Is there a gap in a qutrit chain with the move 02 ↔ 11?

Each site of an infinite chain has the states |0⟩, |1⟩, |2⟩, and H = Σhᵢ, where hᵢ acts on 2 consecutive sites as P₁ + P₂, with orthogonal projectors on
P₁: |02⟩ − |11⟩
P₂: |12⟩
Bound Δ, the infimum of the positive spectrum over all finite defects and domain walls between zero-energy states.

All bounds are rounded outwards (lower ones down, upper ones up). The percentage width comes from the printed bounds.

The moves conserve the count N(1) + 2N(2). Up to period 3, the repeating patterns on which no term acts are 0, 2, 01 and 001.

Upper bounds. H maps a finite defect in such patterns only to other shapes and positions of it, and any positive level among these is at least Δ. A search of thousands of defects for low levels gave these examples:
- …000 120 222… and …000 1211 222… form a closed class, which stays in place. On it 2H = [[3,−1], [−1,5]]. Here the lowest level is (4 − √2)/2 ≤ 1.293.
- …000 1 222… cannot move. On it H = 1.
- …000 222… and …000 11 222… form a closed class, which stays in place. On it 2H = [[1,−1], [−1,3]]. Here the lowest level is (2 − √2)/2 ≤ 0.292894.

On 3 sites, h₁+h₂ splits the strings on which it acts into connected classes:
002 011 (and 2 more with this spectrum): [[1,−1], [−1,1]]/2, eigenvalues 0, 1
012 (and 4 more with this spectrum): 1
021 102 111: [[1,0,−1], [0,1,−1], [−1,−1,2]]/2, eigenvalues 0, 1/2, 3/2
022 112: [[1,−1], [−1,3]]/2, characteristic polynomial 2x² − 4x + 1, eigenvalues (2 − √2)/2, (2 + √2)/2

A short certificate, checked exactly, is M = 0.57{h₁,h₂} + 0.43{h₂,h₃} + {h₁,h₃} + ΣᵢΣ_P aᵢ(P) Pᵢ ≥ 0, where h = ΣP:
projector | a₁, a₂, a₃ | 1 − Σa
P₁ | 0.31, 0.35, 0.16 | 0.18
P₂ | 0.01, 0.54, 0.27 | 0.18
The anticommutators have total weight 1 at each distance up to 2, as in H², and farther terms commute and have products ≥ 0. So the translates of M add up to at most H² − 0.18H, and Δ ≥ 0.18.

Lower bounds. Let εₘ be the least nonzero level of m consecutive terms with open ends. Terms more than 1 apart commute, so their products are ≥ 0, and ‖h‖ ≤ 1. Squaring the block and adding its translates, as Knabe did, then gives Δ ≥ (mεₘ − 1)/(m − 1). Gosset and Mozgunov's weights j(m + 1 − j) on the terms give (ε₇ − 1/12) at m = 7. More flexibly, a semidefinite program makes Σᵢⱼhᵢhⱼ/(m − |i − j|) − γΣhᵢ/m + Y⊗1 − 1⊗Y ≥ 0 on the block, where Y acts on the excited states of m − 1 terms, within each class of strings that they connect. Over all translates Y cancels and only distant products are missing, so H² ≥ γH and Δ ≥ γ.
m | largest matrix | εₘ ≥ | in the class of | Knabe | Gosset–Mozgunov | unknowns in Y | γ | seconds
2 | 3 | 0.2928 | 022 | none | none | 2 | none | 0.01
3 | 5 | 0.2928 | 0022 | none | none | 14 | 0.238 | 0.09
4 | 8 | 0.2928 | 00022 | 0.0570 | 0.110 | 68 | 0.292893 | 0.3
5 | 13 | 0.2928 | 000022 | 0.116 | 0.164 | – | not run | 0.06
6 | 21 | 0.2928 | 0000022 | 0.151 | 0.192 | – | not run | 0.1
7 | 34 | 0.2928 | 00000022 | 0.174 | 0.209 | – | not run | 0.6

What mattered at m = 4. Each version of that inequality is limited by a worst block state (uncertified), whose products at distance 0, 1, … add up to about the best γ, in units of its energy. With Y = 0 it has 21, 38, 29, 12% of its energy on successive terms (averaged over degenerate states), whereas Y forces equal shares.
version | % of its energy in the leading parts of h | products by distance | γ
Y = 0 | P₁: 50, P₂: 50 | 1.0000, −0.9428, ≈0, ≈0 | 0.0571
no products beyond distance 1 | P₁: 80, P₂: 20 | 1.000, −0.883 | 0.117
full | P₁: 60, P₂: 40 | 1.000, −0.717, 0.010, ≈0 | 0.292893

So 0.292893 ≤ Δ ≤ 0.292894, a width of under 0.001% of the upper bound.